The saturation field of the spin-½ Heisenberg ladder with unequal legs, and with ring exchange

Each cell n ∈ ℤ has spins aₙ and bₙ of length ½ (ħ = 1), and

H = H₀ − h Sᶻ_total, with H₀ = Σₙ [aₙ·aₙ₊₁ + 1.5 bₙ·bₙ₊₁ − aₙ·bₙ − 0.5 R(aₙ, bₙ, bₙ₊₁, aₙ₊₁)],

where R is the cyclic permutation of four spins plus its inverse. Bracket h_sat, the least h at which the polarized state is a ground state.

Bounds and percentage ranges are rounded outwards (lower ends down, upper ends up), but values after ≈ are rounded to the nearest. Excesses come from the printed numbers.

The polarized state has ⟨H₀⟩ = 1/4 + 1.5 × 1/4 − 1/4 − 0.5 × 2 = −0.625 per cell. A magnon (one spin lowered by a step) of momentum k costs an eigenvalue of h + T, where the Hermitian matrix T has

T_aa = 1.5, T_bb = 1 + 0.5 cos k, T_ab = −1.5.

With u = cos k, det(h + T) = h² + 0.5uh + 2.5h + 0.75u − 0.75. This is h(h + 3) at k = 0 and h² + 2h − 1.5 at k = π. Over all k, the largest root in h occurs at k = π. Below it a magnon lowers the energy, so h_sat ≥ h₁ = (−2 + √10)/2 ≈ 0.58114.

N magnons that change H₀ by E prove h_sat ≥ −E/N. On Bloch sums of the magnon pairs a₁b₁, a₁b₂, b₁a₂ and b₁a₃ with momentum 0, H₀ changes by [[−0.5, 1.25, 1.25, 0], [1.25, 1.5, −1, 0], [1.25, −1, 1.5, 0.25], [0, 0, 0.25, 2.5]], with lowest level at most −1.8397, so h_sat ≥ 0.9198, above h₁. Each row below limits the span from the first magnon to the last, in sites ordered a₁, b₁, a₂, …, which cramps the larger N.

N | greatest span | states | momentum | mean span | h_sat ≥ | above h₁?
2 | 48 | 96 | 0 | 1.4 | 0.9257 | yes
3 | 24 | 552 | π | 11.4 | 0.8046 | yes
4 | 16 | 1120 | 0 | 9.7 | 0.9039 | yes
5 | 12 | 990 | π | 9.2 | 0.7623 | yes
6 | 12 | 1584 | 0 | 9.9 | 0.7623 | yes

The two magnons favour a₁b₁ (60%), a₁b₂ (19%) and b₁a₂ (19%), with the rest spread over other configurations.

From above, H is the sum of the translates of

K = a₁·a₂ + (3/2) b₁·b₂ − (1/2) [a₁·b₁ + a₂·b₂ + R(a₁, b₁, b₂, a₂)] − h[(1/2) (aᶻ₁ + aᶻ₂ + bᶻ₁ + bᶻ₂)],

whose polarized state lies below all its states with 1, 2, 3 and 4 magnons beyond h ≈ 0.581, 1.7963, 0.194 and 0.000, so h_sat ≤ 1.797. Longer runs of sites, and added terms that cancel between translates, give these upper bounds:

best cluster tried of each length | equal shares | best terms added | excess over 0.9257 | time
a₁…b₂ | 1.797 | 1.797 | 94% | 0.04 s
b₁…b₃ | 1.720 | 1.203 | 30% | 0.06 s
a₁…b₃ | 1.396 | 0.971 | 4.9% | 0.08 s
b₁…b₄ | 1.634 | 0.9316 | 0.64% | 0.1 s
a₁…b₄ | 1.249 | 0.9315 | 0.63% | 0.3 s
b₁…b₅ | 1.579 | 0.9270 | 0.14% | 2 s

So 0.9257 ≤ h_sat ≤ 0.9270, which exceeds h₁ by 59.2 to 59.6%. The lower bound comes from the row with N = 2 and greatest span 48, and the upper from the row b₁…b₅, by separate certificates that are not printed.